Bounds without integrals for a particle on the 3-sphere

(a) A particle on the unit 3-sphere has H = −∇² + V with V = 2 cos²θ + 6 cos⁴θ (ħ²/2m = 1), where θ is the angle from a pole. E₀ is its lowest energy. Enclose E₀ between the extremes of local energies.
(b) As in (a), with V = 4 cos²θ + 6 cos⁴θ.
(c) As in (a), with V = 16 cos²θ + 6 cos⁴θ.

Bounds are rounded outwards (lower ones down, upper ones up). Gaps and percentages come from the rounded numbers as printed.

(a) The ground state has no node, so work among functions of θ alone. Here ∇²ψ = ψ″ + 2ψ′ cot θ, with weight sin²θ. With c = cos θ ∈ [−1, 1], V = 6c⁴ + 2c².

The positive function φ = exp(−∫W dθ) has the local energy U = Hφ/φ = V + div W − W², where div W = W′ + 2W cot θ. Barta's inequality gives E₀ ≥ inf U. If φ has finite energy, its energy is an average of U, so E₀ ≤ sup U too.

With W = ac sin θ, U = (a² + 6)c⁴ + (−a² + 4a + 2)c² − a, and inf U is largest near a = −0.914. For W = −c sin θ,
  div W = 1 − 4c² and W² = c² − c⁴
  U = 7c⁴ − 3c² + 1
  U − 19/28 = 7c⁴ − 3c² + 9/28 = 7(c² − 3/14)² ≥ 0
so E₀ ≥ 19/28 > 0.678.

With W = (bc³ + ac) sin θ, U = b²c⁸ + (2ab − b²)c⁶ + (a² − 2ab + 6b + 6)c⁴ + (−a² + 4a − 3b + 2)c² − a, and inf U is largest near a = −0.969 and b = −1.03. For W = (−16c³/15 − 29c/30) sin θ,
  div W = −32c⁴/5 − 2c²/3 + 29/30 and W² = −256c⁸/225 − 208c⁶/225 + 203c⁴/180 + 841c²/900
  U = 256c⁸/225 + 208c⁶/225 − 55c⁴/36 + 359c²/900 + 29/30
  U − 29/30 = c²(c² − 1/2)²(256c²/225 + 337/1800) + (15/8)c²(c² − 13/30)² ≥ 0
so E₀ ≥ 29/30 > 0.966.

The same form can make sup U small instead. For W = (−4c³/3 − c) sin θ,
  div W = 1 − 8c⁴ and W² = −16c⁸/9 − 8c⁶/9 + 5c⁴/3 + c²
  U = 16c⁸/9 + 8c⁶/9 − 11c⁴/3 + c² + 1
  43/40 − U = −16c⁸/9 − 8c⁶/9 + 11c⁴/3 − c² + 3/40 = (c² − 3/20)²[(1 − c²)(16c²/9 + 16/5) + 2/25] + 2c²/125 + 3/2500 ≥ 0
so E₀ ≤ 43/40 = 1.075. Here φ is smooth and bounded.

So 0.966 ≤ E₀ ≤ 1.075, a gap of 11% of the zero-point energy. Numerically (uncertified) E₀ ≈ 0.9924. On the same scale the lower bounds 0.678 and 0.966 miss it by 32% and 2.7%, and the upper by 8.3%.

(b) With c = cos θ ∈ [−1, 1], V = 6c⁴ + 4c².

With W = ac sin θ, U = (a² + 6)c⁴ + (−a² + 4a + 4)c² − a, and inf U is largest near a = −1.24. For W = −(4c/3) sin θ,
  div W = 4/3 − 16c²/3 and W² = 16c²/9 − 16c⁴/9
  U = 70c⁴/9 − 28c²/9 + 4/3
  U − 46/45 = 70c⁴/9 − 28c²/9 + 14/45 = (70/9)(c² − 1/5)² ≥ 0
so E₀ ≥ 46/45 > 1.022.

The same form can make sup U small instead. For W = −(5c/2) sin θ,
  div W = 5/2 − 10c² and W² = 25c²/4 − 25c⁴/4
  U = 49c⁴/4 − 49c²/4 + 5/2
  5/2 − U = 49c²/4 − 49c⁴/4 = (49/4)c²(1 − c²) ≥ 0
so E₀ ≤ 5/2 = 2.5. Here φ is smooth and bounded.

With W = (bc³ + ac) sin θ, U = b²c⁸ + (2ab − b²)c⁶ + (a² − 2ab + 6b + 6)c⁴ + (−a² + 4a − 3b + 4)c² − a, and inf U is largest near a = −1.31 and b = −1.09. For W = (−27c³/25 − 131c/100) sin θ,
  div W = −162c⁴/25 − 2c² + 131/100 and W² = −729c⁸/625 − 2079c⁶/1250 + 2227c⁴/2000 + 17161c²/10000
  U = 729c⁸/625 + 2079c⁶/1250 − 3187c⁴/2000 + 2839c²/10000 + 131/100
  U − 13/10 = c²(c² − 3/8)²(729c²/625 + 1269/500) + (5839/40000)(c² − 1/4)² + (561/640000 − 3c²/160000) ≥ 0
so E₀ ≥ 13/10 = 1.3.

The same form can make sup U small instead. For W = (−3c³/2 − 7c/5) sin θ,
  div W = −9c⁴ − 11c²/10 + 7/5 and W² = −9c⁸/4 − 39c⁶/20 + 56c⁴/25 + 49c²/25
  U = 9c⁸/4 + 39c⁶/20 − 131c⁴/25 + 47c²/50 + 7/5
  29/20 − U = (c² − 1/10)²[(1 − c²)(9c²/4 + 93/20) + 53/400] + 81c²/2000 + 87/40000 ≥ 0
so E₀ ≤ 29/20 = 1.45. Here φ is smooth and bounded.

So 1.300 ≤ E₀ ≤ 1.450, a gap of 11% of the zero-point energy. Numerically (uncertified) E₀ ≈ 1.3357. On the same scale the lower bounds 1.022 and 1.300 miss it by 23% and 2.7%, and the upper bounds 2.500 and 1.450 by 87% and 8.6%.

(c) With c = cos θ ∈ [−1, 1], V = 6c⁴ + 16c².

With W = ac sin θ, U = (a² + 6)c⁴ + (−a² + 4a + 16)c² − a, and inf U is largest near a = −2.80. For W = −3c sin θ,
  div W = 3 − 12c² and W² = 9c² − 9c⁴
  U = 15c⁴ − 5c² + 3
  U − 31/12 = 15c⁴ − 5c² + 5/12 = 15(c² − 1/6)² ≥ 0
so E₀ ≥ 31/12 > 2.58.

The same form can make sup U small instead. For W = −6c sin θ,
  div W = 6 − 24c² and W² = 36c² − 36c⁴
  U = 42c⁴ − 44c² + 6
  6 − U = 44c² − 42c⁴ = c²(44 − 42c²) ≥ 0
so E₀ ≤ 6. Here φ is smooth and bounded.

With W = (bc³ + ac) sin θ, U = b²c⁸ + (2ab − b²)c⁶ + (a² − 2ab + 6b + 6)c⁴ + (−a² + 4a − 3b + 16)c² − a, and inf U is largest near a = −2.91 and b = −1.59. For W = (−3c³/2 − 35c/12) sin θ,
  div W = −9c⁴ − 43c²/6 + 35/12 and W² = −9c⁸/4 − 13c⁶/2 + 35c⁴/144 + 1225c²/144
  U = 9c⁸/4 + 13c⁶/2 − 467c⁴/144 + 47c²/144 + 35/12
  U − 3343/1152 = (c² − 1/4)²(9c⁴/4 + 61c²/8 + 11/64) + (37/144)(c² − 1/8)² ≥ 0
so E₀ ≥ 3343/1152 > 2.90.

The same form can make sup U small instead. For W = (−10c³/3 − 3c) sin θ,
  div W = −20c⁴ − 2c² + 3 and W² = −100c⁸/9 − 80c⁶/9 + 11c⁴ + 9c²
  U = 100c⁸/9 + 80c⁶/9 − 25c⁴ + 5c² + 3
  33/10 − U = −100c⁸/9 − 80c⁶/9 + 25c⁴ − 5c² + 3/10 = (c² − 1/10)²[(1 − c²)(100c²/9 + 200/9) + 5/81] + (49/81)(c² − 5/14)² ≥ 0
so E₀ ≤ 33/10 = 3.3. Here φ is smooth and bounded.

So 2.90 ≤ E₀ ≤ 3.30, a gap of 14% of the zero-point energy. Numerically (uncertified) E₀ ≈ 2.958. On the same scale the lower bounds 2.58 and 2.90 miss it by 13% and 2.0%, and the upper bounds 6.00 and 3.30 by 103% and 12%.